Certified correlations of a spin-½ Heisenberg strip with two sites, one hexagon and two heptagons per cell

Each cell n ∈ ℤ has spins aₙ and bₙ of length ½ (ħ = 1), and

H = Σₙ [aₙ·bₙ₊₁ + bₙ·aₙ₊₂ + aₙ·aₙ₊₂].

Bound the mean of O = bₙ·bₙ₊₁, averaged over n, in every ground state, and then other correlations.

Bounds are rounded outwards (lower ones down, upper ones up). Widths come from the printed bounds.

The spectrum of O runs from −0.75 to 0.25. A matrix-product state of bond dimension χ = 48 has energy at most U = −1.0056 per cell. A ground state of H is a trial state for H + tΣₙO, so if that operator's energy is at least L(t), then t⟨O⟩ ≥ L(t) − U.

For t = 2, that operator is the sum of the translates of

K = a₁·b₂ + b₁·a₃ + a₁·a₃ + b₁·b₂ + b₂·b₃.

The cluster also holds a₂, which this operator leaves free but the sectors count. The sectors of K begin at −2.202 for total spin 0, −2.202 for 1, −0.991 for 2 and 1.25 for 3. The lowest is a root of 64λ³ + 208λ² + 140λ − 17. So ⟨O⟩ ≥ (−2.202 + 1.0056)/2 ≥ −0.599.

For t = −2, take

K = 0.675 a₁·b₂ + 0.325 a₂·b₃ + 0.325 b₁·a₃ + 0.675 b₂·a₄ + 0.5 a₁·a₃ + 0.5 a₂·a₄ − b₁·b₂ − b₂·b₃.

The sectors of K begin at −1.3951 for total spin ½, −1.394 for 3/2, −0.683 for 5/2 and 0.25 for 7/2. So ⟨O⟩ ≤ (−1.396 + 1.0056)/(−2) ≤ 0.196.

Averaged over translations, any state's density matrix on the consecutive sites a₁, b₁, a₂, b₂, a₃, b₃, a₄, b₄, a₅, b₅ (written a₁…b₅) has equal marginals on its first and last eight spins. Minimizing the energy over all such matrices, at round values of t picked with hindsight from the optimization below, gives:

t | L(t) | ⟨O⟩
−2 | −1.219 | ≤ 0.107
−1 | −1.070 | ≤ 0.065
−0.5 | −1.055 | ≤ 0.099
1 | −1.233 | ≥ −0.228
2 | −1.512 | ≥ −0.254
5 | −2.868 | ≥ −0.373

With t optimized for each side, and shown rounded, the interval closes as follows. Each row rests on separate certificates, which are not printed. Widths are fractions of the operator's spectral range.

best cluster tried of each length, by L(0) | L(0) | best t (lower, upper) | ⟨O⟩ | width | time
a₁…a₃ | −1.546 | 1.28, −4.42 | −0.551 to 0.220 | 77% | 0.06 s
a₁…b₃ | −1.546 | 2.12, −4.7 | −0.404 to 0.206 | 61% | 0.09 s
a₁…a₄ | −1.247 | 1.14, −2.16 | −0.340 to 0.179 | 52% | 0.1 s
a₁…b₄ | −1.155 | 0.9318, −1.42 | −0.312 to 0.144 | 46% | 0.2 s
a₁…a₅ | −1.098 | 1.44, −1.188 | −0.222 to 0.097 | 32% | 0.3 s
a₁…b₅ | −1.086 | 1.52, −0.93 | −0.220 to 0.064 | 28% | 1 s

Without any U, a₁…b₅ allows −0.468 to 0.25; with U = −0.62499 (χ = 1), −0.442 to 0.25; with U = −0.722 (χ = 2), −0.391 to 0.240; with U = −0.888 (χ = 4), −0.292 to 0.159; with U = −0.963 (χ = 8), −0.246 to 0.104.

The same method bounds other means. The last two columns, from the density matrix that gives L(0) and from the trial state, are uncertified.

operator | spectral range | proved on a₁…b₅ | width | at L(0) | trial state
aₙ·bₙ₊₁ | 1 | −0.664 to −0.165 | 50% | −0.456 | −0.432
bₙ·aₙ₊₂ | 1 | −0.659 to −0.166 | 49% | −0.447 | −0.356
aₙ·aₙ₊₂ | 1 | −0.373 to −0.005 | 37% | −0.181 | −0.219
aₙ·bₙ | 1 | −0.031 to 0.210 | 24% | 0.102 | 0.105
bₙ·aₙ₊₁ | 1 | −0.026 to 0.210 | 24% | 0.110 | 0.124
aₙ·aₙ₊₁ | 1 | −0.175 to 0.038 | 21% | −0.071 | −0.057
bₙ·bₙ₊₁ | 1 | −0.220 to 0.064 | 28% | −0.096 | −0.079
bₙ·bₙ₊₂ | 1 | −0.369 to 0.038 | 41% | −0.151 | −0.167
aₙ·bₙ₊₂ | 1 | −0.198 to 0.180 | 38% | 0.064 | 0.025

The signs of ⟨aₙ·bₙ⟩, ⟨bₙ·aₙ₊₁⟩, ⟨aₙ·aₙ₊₁⟩, ⟨bₙ·bₙ₊₁⟩, ⟨bₙ·bₙ₊₂⟩ and ⟨aₙ·bₙ₊₂⟩ stay open.